A relativistic kinetic energy with a cubic-plus-quartic potential on the line

(a) A particle on the line has H = √(p² + M²) + V with M = 0 and V = 4x⁴ + |x|³/2 (ħ = c = 1). Enclose its lowest energy E₀.
(b) As in (a), with V = 4x⁴ + 4|x|³.
(c) As in (a), with V = 4x⁴ + 9|x|³.

Bounds are rounded outwards (lower ones down, upper ones up). Gaps and percentages come from the rounded numbers as printed.

(a) As e^(−t|p|) preserves positivity, Barta's |p| ≥ (|p|φ)/φ holds for φ > 0. On the Poisson kernel b(b² + x²)^(−1), |p| acts as −∂/∂b. Take x > 0, since all terms are even.

φ = (1 + x²)^(−1) gives |p| ≥ (1 − x²)/(1 + x²). With U = V + (1 − x²)/(1 + x²),
  (x² + 1)(U − 21/25) = 4x⁶ + x⁵/2 + 4x⁴ + x³/2 − 46x²/25 + 4/25 = (x − 2/5)²(4x⁴ + 37x³/10 + 158x²/25 + 1241x/250 + 1) + 3x²/25 + 18x/3125 ≥ 0
so E₀ ≥ 21/25 = 0.84.

Upper bound. The state ψ = e^(−a²x²/2) has ⟨H⟩ = a/√π + 3/a⁴ + 1/(2√π·a³). That is least near a = 1.89, and a = 2 gives E₀ ≤ 2/√π + 3/16 + 1/(16√π) = 3/16 + 33/(16√π) < 1.352.

So 0.840 ≤ E₀ ≤ 1.352, a gap of 38% of the height above M + min V (1.34). Numerically (uncertified) E₀ ≈ 1.3356. On the same scale the lower bound misses it by 37%, and the upper by 1.2%.

(b) φ = (4/9 + x²)^(−1) gives |p| ≥ (2/3 − 3x²/2)/(4/9 + x²). With U = V + (2/3 − 3x²/2)/(4/9 + x²),
  (9x² + 4)(U − 53/50) = 36x⁶ + 36x⁵ + 16x⁴ + 16x³ − 576x²/25 + 44/25 = (x − 2/5)²(36x⁴ + 324x³/5 + 1552x²/25 + 55x + 11) + 37x³/125 + 17x²/625 ≥ 0
so E₀ ≥ 53/50 = 1.06.

Upper bound. The state ψ = e^(−a²x²/2) has ⟨H⟩ = a/√π + 3/a⁴ + 4/(√π·a³). That is least near a = 2.16, and a = 7/3 gives E₀ ≤ 7/(3√π) + 243/2401 + 108/(343√π) < 1.596.

So 1.060 ≤ E₀ ≤ 1.596, a gap of 34% of the height above M + min V (1.58). Numerically (uncertified) E₀ ≈ 1.5760. On the same scale the lower bound misses it by 33%, and the upper by 1.3%.

(c) φ = (4/9 + x²)^(−1) gives |p| ≥ (2/3 − 3x²/2)/(4/9 + x²). With U = V + (2/3 − 3x²/2)/(4/9 + x²),
  (9x² + 4)(U − 63/50) = 36x⁶ + 81x⁵ + 16x⁴ + 36x³ − 621x²/25 + 24/25 = (x − 3/10)²(36x⁴ + 513x³/5 + 1858x²/25 + 640x/9 + 32/3) + 1111x³/4500 + 589x²/1250 ≥ 0
so E₀ ≥ 63/50 = 1.26.

Upper bound. The state ψ = e^(−a²x²/2) has ⟨H⟩ = a/√π + 3/a⁴ + 9/(√π·a³). That is least near a = 2.44, and a = 5/2 gives E₀ ≤ 5/(2√π) + 48/625 + 72/(125√π) < 1.813.

So 1.260 ≤ E₀ ≤ 1.813, a gap of 31% of the height above M + min V (1.81). Numerically (uncertified) E₀ ≈ 1.8073. On the same scale the lower bound misses it by 30%, and the upper by 0.31%.